Lattice gas on the trellis lattice, with V₁, V₂, V₂′, V₃ and V₆

The infinite trellis lattice has sites (0,0), (0,1), repeated with periods (2,0) and (1,2), with metric R² = x² + 3y². Each site has an occupation n = 0 or 1, and H = Σ V nᵢnⱼ, counting each pair once, with couplings labelled by symmetry class.

class | R² | example | pairs per site
1 | 3 | (0,0) to (0,1) | 1/2
2 | 4 | (1,−1) to (0,0) | 1
2′ | 4 | (0,0) to (2,0) | 1
3 | 7 | (0,0) to (2,1) | 1
6 | 16 | (0,0) to (4,0) | 1

Bound the least energy per site E₀ at each density θ from 0 to 1/2, for (V₁, V₂, V₂′, V₃, V₆) = (−12, 13, 12, −10, 13), (5, 3, 3, 2, 1), (20, 5, 10, 14, 5) and (5, 1, 3, 2, 1).

With spatial averages θ = ⟨n⟩ and P = ⟨nᵢnⱼ⟩, the energy per site is E = (1/2)V₁P₁ + V₂P₂ + V₂′P₂′ + V₃P₃ + V₆P₆. An inequality that holds in every state of a small cluster can be averaged over all the cluster's symmetry images. That makes it a linear constraint on these moments in any configuration, periodic or not. Below, a, b, c, … are the values on a cluster's sites, in order, and brackets give the classes of their pairs. Coexisting domains of two structures attain the chord between their points (θ, E). Kanamori's method proves a chord to be E₀ by writing E minus the chord as a sum of nonnegative terms.

For (−12, 13, 12, −10, 13), E = −6P₁ + 13P₂ + 12P₂′ − 10P₃ + 13P₆. A search of periodic cells suggests these structures, with moments (θ, P₁, P₂, P₂′, P₃, P₆):
I: the empty lattice; (0, 0, 0, 0, 0, 0); E = 0
II: particles only where x ≡ 0 mod 3 (6-site cell); (1/3, 1/3, 0, 0, 0, 0); E = −2
III: particles only where x ≡ 0, 2 mod 5 (10-site cell); (2/5, 2/5, 0, 1/5, 1/5, 0); E = −2
IV: particles only where 2x − 3y ≡ 0, 1, 4, 13 mod 16 (8-site cell); (1/2, 1/2, 1/8, 1/4, 1/4, 0); E = −7/8

On the 4-site cluster a (−2,0), b (0,0), c (2,0), d (0,1) [bd in class 1; ab, bc in 2′; ad, cd in 3; ac in 6], the integer N = a+b+c−d has ⟨N⟩ = 2θ and ⟨N²⟩ = 4θ − 2P₁ + 4P₂′ − 4P₃ + 2P₆, so N(N−1) ≥ 0 gives L₁ = θ − P₁ + 2P₂′ − 2P₃ + P₆ ≥ 0.
Chord I–II is exact, as E + 6θ = 6L₁ + 13P₂ + 2P₃ + 7P₆ ≥ 0.
On (0,0), (0,1) [in class 1], L₂ = ⟨b(1−a)⟩ = θ − P₁ ≥ 0.
On the equilateral triangle a (1,−1), b (0,0), c (2,0) [ab, ac in 2; bc in 2′], (a+b+c−1)(a+b+c−2) ≥ 0 gives L₃ = 1 − 3θ + 2P₂ + P₂′ ≥ 0.
Chord II–III is exact, as E + 2 = 5L₁ + L₂ + 2L₃ + 9P₂ + 8P₆ ≥ 0.
On (−2,0), (0,0), (2,0) [ab, bc in 2′; ac in 6], (a−b+c)(a−b+c−1) ≥ 0 gives L₄ = θ − 2P₂′ + P₆ ≥ 0.
Chord III–IV is exact, as E − ((45/4)θ − 13/2) = 5L₁ + L₂ + (13/2)L₃ + (9/4)L₄ + (23/4)P₆ ≥ 0.

So at chemical potential μ the ground state has θ = 1/3 for −6 < μ < 0 and θ = 2/5 for 0 < μ < 45/4. A linear program at fixed θ also bounds E₀, starting from the range that the one-site moment leaves each term alone (Fréchet's inequalities). The table gives its bound at the θ of II, III and IV as larger clusters are admitted, and the worst gap there, relative to the 51/8 by which IV beats a random arrangement with the same θ, which has E = 11/2.

θ | 1/3 | 2/5 | 1/2 | gap
each term alone (Fréchet) | −16/3 | −32/5 | −8 | 112%
plus L on ≤ 3 sites | −16/3 | −51/10 | −19/4 | 61%
plus L on ≤ 4 sites | −2 | −2 | −7/8 | 0

For (5, 3, 3, 2, 1), E = (5/2)P₁ + 3P₂ + 3P₂′ + 2P₃ + P₆. The candidates are:
I: θ = 0, E = 0
V: particles only where 2x − y ≡ 0, 7 mod 16 (8-site cell); (1/4, 0, 0, 0, 0, 0); E = 0
VI: particles only where 2x − y ≡ 0, 1 mod 6 (6-site cell); (1/3, 0, 0, 0, 1/6, 0); E = 1/3
VII: particles only where 2x − y ≡ 0, 1, 4, 5 mod 10 (10-site cell); (2/5, 0, 0, 1/5, 1/10, 0); E = 4/5
VIII: particles only where 2x − y ≡ 0, 3, 7, 12 mod 16 (8-site cell); (1/2, 0, 1/8, 1/4, 1/4, 0); E = 13/8

Chord I–V is exact, as E = (5/2)P₁ + 3P₂ + 3P₂′ + 2P₃ + P₆ ≥ 0.
On the rectangle a (0,0), b (2,0), c (0,1), d (2,1) [ac, bd in 1; ab, cd in 2′; ad, bc in 3], N = a+b+c+d has ⟨N⟩ = 4θ and ⟨N²⟩ = 4θ + 4P₁ + 4P₂′ + 4P₃, so (N−1)(N−2) ≥ 0 gives L₅ = 1 − 4θ + 2P₁ + 2P₂′ + 2P₃ ≥ 0.
Chord V–VI is exact, as E − (4θ − 1) = L₅ + (1/2)P₁ + 3P₂ + P₂′ + P₆ ≥ 0.
Chord VI–VII is exact, as E − (7θ − 2) = L₃ + L₅ + (1/2)P₁ + P₂ + P₆ ≥ 0.
Chord VII–VIII is exact, as E − ((33/4)θ − 5/2) = (3/2)L₃ + (1/4)L₄ + L₅ + (1/2)P₁ + (3/4)P₆ ≥ 0.
So θ = 1/4 for 0 < μ < 4, θ = 1/3 for 4 < μ < 7 and θ = 2/5 for 7 < μ < 33/4. At θ = 1/2 the linear program's bound, with Fréchet's inequalities always kept, drops from 13/8 to 9/8 without L₃, 3/2 without L₄ and 3/4 without L₅. No other single L matters there.

For (20, 5, 10, 14, 5), E = 10P₁ + 5P₂ + 10P₂′ + 14P₃ + 5P₆. The candidates are:
I: θ = 0, E = 0
V: θ = 1/4, E = 0
IX: particles only where 2x − y ≡ 0, 4, 11, 15 mod 24 (12-site cell); (1/3, 0, 0, 1/6, 0, 0); E = 5/3
VII: θ = 2/5, E = 17/5
VIII: θ = 1/2, E = 53/8

Chord I–V is exact, as E = 10P₁ + 5P₂ + 10P₂′ + 14P₃ + 5P₆ ≥ 0.
Chord V–IX is exact, as E − (20θ − 5) = 5L₅ + 5P₂ + 4P₃ + 5P₆ ≥ 0.
On (−2,0), (2,0), (0,1) [ac, bc in 3; ab in 6], (a+b+c−1)(a+b+c−2) ≥ 0 gives L₆ = 1 − 3θ + 2P₃ + P₆ ≥ 0.
Chord IX–VII is exact, as E − (26θ − 7) = 5L₅ + 2L₆ + 5P₂ + 3P₆ ≥ 0.
Chord VII–VIII is exact, as E − ((129/4)θ − 19/2) = (5/2)L₃ + (15/4)L₅ + (13/4)L₆ + (5/2)P₁ + (7/4)P₆ ≥ 0.
So θ = 1/4 for 0 < μ < 20, θ = 1/3 for 20 < μ < 26 and θ = 2/5 for 26 < μ < 129/4. At θ = 1/2 the linear program's bound drops from 53/8 to 6 without L₃, 15/4 without L₅ and 45/8 without L₆. No other single L matters there.

For (5, 1, 3, 2, 1), E = (5/2)P₁ + P₂ + 3P₂′ + 2P₃ + P₆. The candidates are:
I: θ = 0, E = 0
V: θ = 1/4, E = 0
VI: θ = 1/3, E = 1/3
VIII: θ = 1/2, E = 11/8

Chord I–V is exact, as E = (5/2)P₁ + P₂ + 3P₂′ + 2P₃ + P₆ ≥ 0.
Chord V–VI is exact, as E − (4θ − 1) = L₅ + (1/2)P₁ + P₂ + P₂′ + P₆ ≥ 0.
On the sites of L₆, (a+b−c)(a+b−c−1) ≥ 0 gives L₇ = θ − 2P₃ + P₆ ≥ 0.
Chord VI–VIII is exact, as E − ((25/4)θ − 7/4) = (1/2)L₃ + (5/4)L₅ + (1/4)L₇ + (3/4)P₆ ≥ 0.
So θ = 1/4 for 0 < μ < 4 and θ = 1/3 for 4 < μ < 25/4. At θ = 1/2 the linear program's bound drops from 11/8 to 7/6 without L₃, 3/4 without L₅ and 21/16 without L₇. No other single L matters there.

The searches whose results were kept took under 0.01 s, with candidate clusters and inequalities already listed.